Frustrating spins 1/2 and 5/2 on an 8-site fragment of the face-centred cubic lattice

Sites 1, 2, 4, 6 have spin s = 1/2; sites 3, 5, 7, 8 have spin s = 5/2. H = Σ J Sᵢ·Sⱼ over 13 bonds:
J = 2 on 1–4, 2–6, 4–6
J = 1 on 2–5, 3–4, 4–5, 4–7, 6–8
J = x on 2–4, 3–5, 3–7, 5–6, 5–7
As x rises from 0, bound the first point x* at which the ground state's total spin changes.

Bounds are rounded outwards (lower ones down, upper ones up), and the intercepts and slopes of the states' lines are rounded up. Percentages come from the printed bounds.

Write H = A + xB. For x ≤ 0, Lieb–Mattis applies to the sublattices {1,3,5,6,7} and {2,4,8}, of spins 2×1/2 + 3×5/2 = 17/2 and 2×1/2 + 5/2 = 7/2, so S = 5. Let E be the lowest energy with S = 5, and F that of the other 12 sectors. Certified diagonalization (0.1 s) gives, at x = 0:
S | multiplets | energy ≥ | slope ⟨B⟩ ≤
1 | 216 | −7.293 | −3.901
2 | 312 | −7.749 | 0.488
3 | 360 | −8.218 | 5.886
4 | 360 | −8.695 | 12.287
5 | 316 | −9.176 | 19.691
6 | 244 | −9.028 | 19.487
7 | 168 | −8.837 | 19.236
8 | 104 | −8.581 | 18.921
The 5 sectors left out have energy ≥ −8.210.

Split B into solvable pieces, with S(…) summing spins:
  0.5 S(3,5,7)² ≥ 0.5×(1/2)×(3/2) = 0.375
  S₂·S₄ ≥ −(1/2)×(1/2 + 1) = −0.75
  S₅·S₆ ≥ −(1/2)×(5/2 + 1) = −1.75
Subtract the squares' s(s+1) terms, 1.5×8.75 = 13.125. So B ≥ 0.375 − 0.75 − 1.75 − 13.125 = −15.25. By Weyl, F ≥ −9.028 − 15.25x while E's state at x = 0 gives E ≤ −9.175 + 19.691x, so x* ≥ 0.147/34.941 ≥ 0.00420.

E and F are concave, so they lie above their chords and below their states' lines ⟨A⟩ + x⟨B⟩. The spin holds while one of E's lines is under F's chords, and has changed once one of F's lines is under E's chords. A coarse scan first finds the spin changed at x = 0.5, so start there.
x = 0.5: E ≥ −10.105 with line −5.908 − 8.391x, and F ≥ −11.844 (S = 1) with line −5.452 − 12.783x.
  −9.175 + 19.691x minus F's chord is −0.147 at 0 and 12.5145 at 0.5, so x* ≥ 0.5×0.147/12.6615 ≥ 0.0058.
  −5.452 − 12.783x minus E's chord is 3.724 at 0 and −1.7385 at 0.5, so x* ≤ 0.5×3.724/5.4625 ≤ 0.35.
x = 0.2: E ≥ −7.721 with line −6.318 − 7.012x, and F ≥ −8.317 (S = 0) with line −6.861 − 7.273x.
  −9.175 + 19.691x minus F's chord is −0.147 at 0 and 3.0802 at 0.2, so x* ≥ 0.2×0.147/3.2272 ≥ 0.0091.
  −6.861 − 7.273x minus E's chord is 2.315 at 0 and −0.5946 at 0.2, so x* ≤ 0.2×2.315/2.9096 ≤ 0.16.
x = 0.1: E ≥ −7.428 with line −8.017 + 5.901x, and F ≥ −7.707 (S = 2) with line −7.729 + 0.234x.
  −9.175 + 19.691x minus F's chord is −0.147 at 0 and 0.5011 at 0.1, so x* ≥ 0.1×0.147/0.6481 ≥ 0.022.
  −7.729 + 0.234x minus E's chord is 1.447 at 0 and −0.2776 at 0.1, so x* ≤ 0.1×1.447/1.7246 ≤ 0.084.
x = 0.05: E ≥ −8.196 with line −9.167 + 19.431x, and F ≥ −8.083 (S = 4) with line −8.689 + 12.133x.
  [0, 0.05] is safe: at worst, at 0.05, −8.195 < −8.083.
  −9.167 + 19.431x minus F's chord is −0.11245 at 0.05 and 0.4831 at 0.1, so x* ≥ 0.05 + 0.05×0.11245/0.59555 ≥ 0.059.
  −7.729 + 0.234x minus E's chord is 0.4787 at 0.05 and −0.2776 at 0.1, so x* ≤ 0.05 + 0.05×0.4787/0.7563 ≤ 0.082.
x = 0.07: E ≥ −7.8122 with line −9.1194 + 18.6764x, and F ≥ −7.842 (S = 4) with line −8.6738 + 11.8836x.
  −9.1194 + 18.6764x minus F's chord is −0.10258 at 0.05 and 0.029948 at 0.07, so x* ≥ 0.05 + 0.02×0.10258/0.132528 ≥ 0.06548.
  −8.6738 + 11.8836x minus E's chord is 0.11638 at 0.05 and −0.029748 at 0.07, so x* ≤ 0.05 + 0.02×0.11638/0.146128 ≤ 0.06593.
x = 0.0657: E ≥ −7.8933 with line −9.1416 + 19.0023x, and F ≥ −7.8933 (S = 4) with line −8.6798 + 11.9717x.
  −9.1416 + 19.0023x minus F's chord is −0.108485 at 0.05 and 0.00015111 at 0.0657, so x* ≥ 0.05 + 0.0157×0.108485/0.10863611 ≥ 0.06567.
  −8.6798 + 11.9717x minus E's chord is 0.00004069 at 0.0657 and −0.029581 at 0.07, so x* ≤ 0.0657 + 0.0043×0.00004069/0.02962169 ≤ 0.06571.

So 0.06567 ≤ x* ≤ 0.06571. The width is 0.061% of the lower end, and Weyl's bound reached 6.4% of that end. To first order in x, S = 4 would cross at (−8.695 + 9.176)/(19.691 − 12.287) ≈ 0.0650. Classical spins start to cant near 0.0667. Further diagonalization finds a ground state with S = 4 at x = 0.0659; S = 1 at x = 0.5, 1 and 1.5; S = 2 at x = 2, 3, 5 and 10.